He⁺ in a hard sphere with a field gradient, an electric field and a magnetic field

In atomic units and without spin, H = ½(p + A)² − 2/r − 0.07(2z² − x² − y²) + 0.4z, with A = (−y, x, 0), in the continuum ball r < 3, with ψ = 0 at its wall. Enclose E, the lowest level with L_z = 0. Levels are counted within that sector.

Bounds are rounded outwards (lower ones and floors down, upper ones up). Gaps come from the printed numbers.

Split off U = −0.07(2z² − x² − y²) + 0.4z + 0.5(x² + y²), which is at least −1.26 − 1.2 = −2.46 in the ball. The rest, including L_z, separates, and local energies bound its first levels:
level | orbital | at least | with U = −2.46
1 | 1s | −1.998 | −4.458
2 | 2p | −0.223 | −2.683
3 | 2s | 0.050 | −2.410
4 | 3d | 0.721 | −1.739
5 | 4f | 1.686 | −0.774
6 | 3p | 1.686 | −0.774
7 | 3s | 2.526 | 0.066

Try f = (3 − r)Y(0, 0), where Y(ℓ, m) are normalized spherical harmonics with Condon–Shortley signs.
  (2z² − x² − y²)Y(0, 0) = r²[(2√5/5)Y(2, 0)], and ⟨r²⟩ = 18/7.
  zY(0, 0) = r[(√3/3)Y(1, 0)], and ⟨r⟩ = 3/2.
  (x² + y²)Y(0, 0) = r²[(2/3)Y(0, 0) − (2√5/15)Y(2, 0)], and ⟨r²⟩ = 18/7.
With ⟨½p²⟩ = 5/9 and ⟨1/r⟩ = 5/6, E ≤ 5/9 − 5/3 + 6/7 ≤ −0.253, and the variance is 3.169. Temple's bound E ≥ ⟨H⟩ − variance/(ρ − ⟨H⟩) needs a floor ρ under level 2 but above ⟨H⟩, and −2.683 is too low.

To raise it, replace U by sU − 2.46(1 − s), so that every level rises with s. A floor ρ for one level then stays valid at larger s. There, each negative root of (H − ρ)v = μ(H − ρ)²v in a basis gives a floor ρ + 1/μ for one of the levels below (Lehmann). With 105 polynomials, and each s chosen beforehand from their Ritz values:
s | floor used | new floors, from level 1 | seconds, given the matrices
0.2 | 0.066 for level 7 | −3.920, −2.140, −1.728, −1.093, −0.272, −0.043 | 0.007
0.25 | −0.043 for level 6 | −3.787, −2.011, −1.565, −0.929, −0.147 | 0.006
0.45 | −0.147 for level 5 | −3.255, −1.520, −0.933, −0.271 | 0.004
0.65 | −0.271 for level 4 | −2.728, −1.064, −0.327 | 0.004
0.95 | −0.327 for level 3 | −1.944, −0.431 | 0.003
With ρ = −0.431 as the floor for level 2, the single function f still gives nothing. Four orthogonal functions, each normalized, do better:
function | row of H | row of H² | coefficient
(3 − r)Y(0, 0) | −0.254, 1.449, 0.370, −0.657 | 3.233, 0.730, 0.184, −1.891 | 5
(3 − r)(r − 3/2)Y(0, 0) | 1.449, 1.000, 0.245, −0.696 | 0.730, 10.314, 1.049, −4.279 | −2
r(3 − r)Y(1, 0) | 0.370, 0.245, 0.540, 0.400 | 0.184, 1.049, 2.362, 0.392 | −1
r²(3 − r)Y(2, 0) | −0.657, −0.696, 0.400, 1.908 | −1.891, −4.279, 0.392, 8.596 | 1
That mixture has ⟨H⟩ ≈ −36.188/31 ≈ −1.167, ⟨H²⟩ ≈ 118.217/31 ≈ 3.813 and variance 2.45, so −4.5 ≤ E ≤ −1.1.

Lehmann's lower bound is Temple's for the best mixture. Here it and Ritz's upper bound use polynomials in r, x, y and z that vanish at the wall, and Δ ≈ 1.48 is the distance to level 2.
degree | functions | Lehmann from −0.431 | Ritz | gap/Δ | seconds, given the matrices
1 | 1 | no bound | −0.253 | – | 0.003
2 | 3 | −4.7 | −1.2 | 2.4 | 0.003
3 | 6 | −3.1 | −1.6 | 1.0 | 0.003
4 | 10 | −2.19 | −1.79 | 0.27 | 0.003
5 | 15 | −1.853 | −1.811 | 0.028 | 0.003
7 | 28 | −1.81373 | −1.81343 | 2.0e-4 | 0.004
9 | 45 | −1.8134428 | −1.8134405 | 1.6e-6 | 0.005
11 | 66 | −1.813440680 | −1.813440664 | 1.1e-8 | 0.005
The first floor, −2.683, is below E itself.

The best function has ⟨2z² − x² − y²⟩ ≈ 0.150 (f has 0), ⟨z⟩ ≈ −0.102 (f has 0) and ⟨x² + y²⟩ ≈ 0.375 (f has 1.71), and its largest weights are 0.98407 on Y(0, 0), 0.01049 on Y(1, 0), 0.00503 on Y(2, 0), 3.2e-4 on Y(3, 0) and 8.5e-5 on Y(4, 0) (uncertified).

Scaling the applied fields:
factor | steps in s | level 2's floor before | after | lower | upper
0.1 | 1 | −0.469 | −0.237 | −1.99494 | −1.99493
0.3 | 2 | −0.961 | −0.263 | −1.97802 | −1.97801
0.7 | 3 | −1.945 | −0.300 | −1.90072 | −1.90071
1 | 5 | −2.683 | −0.431 | −1.81345 | −1.81344
1.3 | 9 | −3.421 | −0.375 | −1.70811 | −1.70810